Bottom of the lowest band, from local energies, in an orthorhombic lattice with space group Pbcn

A particle in the infinite continuum has H = −∇² + V, where

V = −2 C₁ + 1.5 C₂ − C₃
C₁ = cos x cos y
C₂ = cos x sin y sin z
C₃ = sin x sin 2y cos z

The coordinates are the phases bᵢ·r of the cell's reciprocal basis, so ∇² = ∂x² + 0.75∂y² + 1.25∂z², with energies in units of ħ²b₁²/2m. Reciprocal vectors G = (h, j, l) have integer entries, and |G|² = h² + 0.75j² + 1.25l². Bound the least energy E₀, which is measured from V's mean.

Bounds are rounded outwards (lower ones down, upper ones up). Percentages come from the printed numbers.

Term by term V ≥ −(2×1 + 1.5×1 + 1×1) = −4.5, and subdividing the cell proves V ≥ v = −2.51. To improve on E₀ ≥ −2.51, write H = (∇ + ∇S)†·(∇ + ∇S) + ε, with S real and periodic. Here ε = V + ∇²S − |∇S|² is the local energy of exp(−S). The first term is nonnegative and annihilates exp(−S), so min ε ≤ E₀ ≤ max ε (Barta).

Build S from C₁, C₂ and C₃. Each symmetrized wave C below has −∇²C = tC, so its coefficient in ∇Cᵢ·∇Cⱼ is that in CᵢCⱼ times (tᵢ + tⱼ − t)/2.

wave | t | size at most
C₁ | 1.75 | 1
C₂ | 3 | 1
C₃ | 5.25 | 1
C₄ = cos 2y | 3 | 1
C₅ = cos 2x | 4 | 1
C₆ = sin 2y sin z | 4.25 | 1
C₇ = cos 2z | 5 | 1
C₈ = sin 2x sin y cos z | 6 | 1
C₉ = cos 2x cos 2y | 7 | 1
C₁₀ = cos 2y cos 2z | 8 | 1
C₁₁ = cos 2x sin 2y sin z | 8.25 | 1
C₁₂ = cos 2x cos 2z | 9 | 1
C₁₃ = sin 2x cos y sin 2z | 9.75 | 1
C₁₄ = sin 2x sin 3y cos z | 12 | 1
C₁₅ = cos 2x cos 2y cos 2z | 12 | 1
C₁₆ = cos 4y | 12 | 1
C₁₇ = sin 2x cos 3y sin 2z | 15.75 | 1
C₁₈ = cos 2x cos 4y | 16 | 1
C₁₉ = cos 4y cos 2z | 17 | 1
C₂₀ = cos 2x cos 4y cos 2z | 21 | 1

C₁² = 1/4 + (1/4) C₄ + (1/4) C₅ + (1/4) C₉, so |∇C₁|² = 7/16 + (1/16) C₄ − (1/16) C₅ − (7/16) C₉
C₁C₂ = (1/4) C₆ + (1/4) C₁₁, so ∇C₁·∇C₂ = (1/16) C₆ − (7/16) C₁₁
C₁C₃ = (1/4) C₈ + (1/4) C₁₄, so ∇C₁·∇C₃ = (1/8) C₈ − (5/8) C₁₄
C₂² = 1/8 − (1/8) C₄ + (1/8) C₅ − (1/8) C₇ − (1/8) C₉ + (1/8) C₁₀ − (1/8) C₁₂ + (1/8) C₁₅, so |∇C₂|² = 3/8 − (3/16) C₄ + (1/8) C₅ − (1/16) C₇ + (1/16) C₉ − (1/8) C₁₀ + (3/16) C₁₂ − (3/8) C₁₅
C₂C₃ = (1/8) C₁₃ − (1/8) C₁₇, so ∇C₂·∇C₃ = −(3/32) C₁₃ + (15/32) C₁₇
C₃² = 1/8 − (1/8) C₅ + (1/8) C₇ − (1/8) C₁₂ − (1/8) C₁₆ + (1/8) C₁₈ − (1/8) C₁₉ + (1/8) C₂₀, so |∇C₃|² = 21/32 − (13/32) C₅ + (11/32) C₇ − (3/32) C₁₂ + (3/32) C₁₆ − (11/32) C₁₈ + (13/32) C₁₉ − (21/32) C₂₀

For S = s₁C₁ + s₂C₂ + s₃C₃, ε has mean −0.4375 s₁² − 0.375 s₂² − 0.65625 s₃², and its terms include C₁ times −2 − 1.75 s₁, C₂ times 1.5 − 3 s₂ and C₃ times −1 − 5.25 s₃.

The coefficients −8/7, 0.5 and −4/21 would make ∇²S cancel V. Tuned for a term-by-term estimate, S = −0.55 C₁ + 0.5 C₂ − 0.19 C₃ gives
ε = −0.249784375 − 1.0375 C₁ − 0.0025 C₃ + 0.02796875 C₄ + 0.002321875 C₅ + 0.034375 C₆ + 0.003215625 C₇ − 0.026125 C₈ + 0.11671875 C₉ + 0.03125 C₁₀ − 0.240625 C₁₁ − 0.043490625 C₁₂ − 0.0178125 C₁₃ + 0.130625 C₁₄ + 0.09375 C₁₅ − 0.003384375 C₁₆ + 0.0890625 C₁₇ + 0.012409375 C₁₈ − 0.014665625 C₁₉ + 0.023690625 C₂₀.
The waves add up to at most 1.9515 in size, so E₀ ≥ −2.202.

Tuned for the true minimum, S = −0.71 C₁ + 0.41 C₂ − 0.15 C₃ gives
ε = −0.298346875 − 0.7575 C₁ + 0.27 C₂ − 0.2125 C₃ + 0.0000125 C₄ + 0.019634375 C₅ + 0.0363875 C₆ + 0.002771875 C₇ − 0.026625 C₈ + 0.2100375 C₉ + 0.0210125 C₁₀ − 0.2547125 C₁₁ − 0.029409375 C₁₂ − 0.01153125 C₁₃ + 0.133125 C₁₄ + 0.0630375 C₁₅ − 0.002109375 C₁₆ + 0.05765625 C₁₇ + 0.007734375 C₁₈ − 0.009140625 C₁₉ + 0.014765625 C₂₀.
At (0, 0, π/2), ε ≈ −0.884, and subdivision proves −0.922 ≤ ε ≤ 0.80 everywhere.

Since min ε is concave in S, it can be maximized numerically, and then proved by subdivision. The listed waves join S in order of their terms' sizes in the last ε above. The shortfall is measured from the upper end of −0.6046 ≤ E₀ ≤ −0.6045, which Ritz's method and a Schur complement give in 478 fully symmetric functions (the ground state is positive, so it has that symmetry).

waves in S | rounded coefficients of C₁, C₂, C₃ | E₀ ≥ | relative shortfall | time
C₁, C₂ and C₃ | −0.71, 0.42, −0.16 | −0.922 | 53% | 0.2 s
+ C₉, C₁₁ | −0.88, 0.43, −0.16 | −0.785 | 30% | 1.1 s
+ C₁₄, C₁₅, C₁₇ | −0.90, 0.48, −0.17 | −0.738 | 22% | 3.7 s
+ C₅, C₆, C₈, C₁₀, C₁₂ | −0.94, 0.43, −0.17 | −0.697 | 15% | 0.96 s
+ C₄, C₇, C₁₃, C₁₆, C₁₈, C₁₉, C₂₀ | −0.94, 0.46, −0.18 | −0.678 | 12% | 1.0 s
+ 20 more from the previous row's ε | −1.0, 0.48, −0.18 | −0.623 | 3.1% | 1.8 s

Second-order perturbation theory gives −2²×(1/4)/1.75 − 1.5²×(1/8)/3 − 1²×(1/8)/5.25 ≈ −0.6890, which is provably too low, by about 14% of |E₀|.

Scale V by λ, and compare the first row's bound and relative shortfall with those of the Schur complement on the 8 functions of least t, which lowers λV among the rest to a floor proved afresh for each λ. Barta's bounds use the unrounded coefficients.

λ | E₀ at most | floor of λV | rounded coefficients in S | Barta | Schur
0.25 | −0.0426337 | −0.626 | −0.26, 0.12, −0.046 | −0.0897 (110%) | −0.0426405 (0.016%)
1 | −0.6045 | −2.51 | −0.71, 0.42, −0.16 | −0.922 (53%) | −0.6095 (0.83%)
4 | −5.27 | −10.1 | −1.6, 1.1, −0.43 | −6.12 (16%) | −6.18 (17%)
16 | −29.5 | −40.1 | −3.3, 2.4, −1.0 | −31.5 (6.8%) | −41.3 (40%)

Barta's bound is the higher only at λ = 4 and 16.